Glauber dynamics of a lattice gas on the honeycomb bilayer

Every site of the honeycomb bilayer (each site has 3 in-plane bonds and 1 interlayer bond) has a particle (●) or none (○). A configuration's weight has a factor 2 per in-plane bond with both ends occupied, 1/4 per interlayer bond with both ends occupied and 1/4 per particle. At rate 1 each site is redrawn given the rest. Bound the generator's least nonzero decay rate Δ, for all large periodic systems whose sides are multiples of 6 cells.

All bounds and ranges are rounded outwards (lower limits down, upper ones up). The percentage width comes from the printed bounds.

Dobrushin's bound. A one-site difference between two coupled copies heals at rate 1. It spreads to a neighbour no faster than its influence, the total variation by which it changes that neighbour's law. So Δ ≥ 1 − Σ influence. Throughout, outside neighbours are treated as independent, even if shared or adjacent, which only adds cases. A site's law, as one neighbour (the partner) changes, with one row for each value of its odds:
other neighbours | odds ●:○ without the partner | P(●) if the partner is ●, ○ | influence
in-plane bond:
in-plane ●●, interlayer ● | 1:4 | 1/3, 1/5 | 2/15
in-plane ●●, interlayer ○ | 1:1 | 2/3, 1/2 | 1/6
in-plane ●○, interlayer ● | 1:8 | 1/5, 1/9 | 4/45
in-plane ●○, interlayer ○ | 1:2 | 1/2, 1/3 | 1/6
in-plane ○○, interlayer ● | 1:16 | 1/9, 1/17 | 8/153
interlayer bond:
in-plane ●●● | 2:1 | 1/3, 2/3 | 1/3
in-plane ●●○ | 1:1 | 1/5, 1/2 | 3/10
in-plane ●○○ | 1:2 | 1/9, 1/3 | 2/9
in-plane ○○○ | 1:4 | 1/17, 1/5 | 12/85
Here 1 − (3·1/6 + 1·1/3) gives Δ ≥ 1/6.

Pairs. Minus the generator is a sum H of projectors hₓ = 1 − (conditional average over site x), which commute unless adjacent, so H² ≥ H + Σ{h,h′} over bonds. Also {h,h′} ≥ −c(h + h′), with c the two sites' maximal correlation given the rest. The largest distinct values:
bond | their odds without each other | joint weights | c²
in-plane | 1:1, 1:1 | [[2,1], [1,1]] | 1²/(3·2·3·2) = 1/36
interlayer | 2:1, 2:1 | [[1,2], [2,1]] | 3²/(3·3·3·3) = 1/9
So the largest c on each bond equals the largest influence, and this gains nothing on Dobrushin.

The coefficient of h may depend on the other sites, which h leaves alone. An exact check shows {h,h′} + ah + a′h′ ≥ 0 with these a, listed by the site's odds without its partner, for partner ●, ○:
in-plane bond: 1:4 → 0.07, 0.19; 1:8 → 0.04, 0.14; 1:16 → 0, 0.13; 1:1 → 0.16, 0.23; 1:2 → 0.11, 0.22
interlayer bond: 2:1 → 0.5, 0.21; 1:1 → 0.44, 0.25; 1:2 → 0.42, 0.2; 1:4 → 0.32, 0.13
Over its bonds, a site's a add up, for example, to 3·0.16 + 0.21 = 0.69 amid in-plane ●●●, interlayer ○; 0.19 + 2·0.04 + 0.44 = 0.71 amid in-plane ●●○, interlayer ●; 0.23 + 2·0.11 + 0.25 = 0.7 amid in-plane ●●○, interlayer ○; 2·0.14 + 0 + 0.42 = 0.7 amid in-plane ●○○, interlayer ●; 0.07 + 2·0.22 + 0.2 = 0.71 amid in-plane ●○○, interlayer ○; 3·0.13 + 0.32 = 0.71 amid in-plane ○○○, interlayer ●; 3·0.19 + 0.13 = 0.7 amid in-plane ○○○, interlayer ○. The largest possible sum is 0.71, so Δ ≥ 0.29.

Clusters. A semidefinite program shares the products in H² among the bonds and the connected sets of k sites, so that each set's Σb{h,h′} + Σah is ≥ 0 for every boundary. Then Δ ≥ 1 − Σa, summed over the sets that contain a site.
k | shapes | boundary cases | Δ ≥ (each a constant) | Δ ≥ (each a depends on the neighbours) | unknowns in the latter | seconds
2 | 2 | 25 | 0.166 | 0.314 | 18 | 0.04
3 | 2 | 145 | 0.200 | 0.349 | 75 | 0.2
4 | 6 | 812 | 0.231 | 0.372 | 195 | 14
Without the positive products of non-neighbours, k = 4 gives 0.366.

Upper bound. Δ ≤ ⟨H²⟩/⟨H⟩ for any test function. Take Σεₓuₓ, with u = 1, 0 on ●, ○ and ε changing sign across interlayer bonds only. With dₓ = hₓuₓ, the ratio is 1 + 2Σ_bonds Re(ε*ε′)⟨dd′⟩/Σ_sites |ε|²⟨d²⟩. Each average lies between its extremes over all boundary conditions of a surrounding patch:
patch | ⟨d²⟩ | ⟨dd′⟩ in-plane | ⟨dd′⟩ interlayer | Δ ≤
8 sites (0.03 s) | 0.143 to 0.207 | −0.0314 to −0.0116 | 0.0305 to 0.0427 | 0.685
10 sites (0.04 s) | 0.143 to 0.202 | −0.0303 to −0.0144 | 0.0309 to 0.0415 | 0.634
14 sites (0.07 s) | 0.145 to 0.19 | −0.0284 to −0.0177 | 0.0317 to 0.0392 | 0.554
20 sites (2 s) | 0.161 to 0.186 | −0.0255 to −0.018 | 0.033 to 0.0358 | 0.533
Per cell, the last is 1 + (−12·0.018 − 4·0.033)/(4·0.186). So 0.372 ≤ Δ ≤ 0.533, a width of 30% of the upper bound.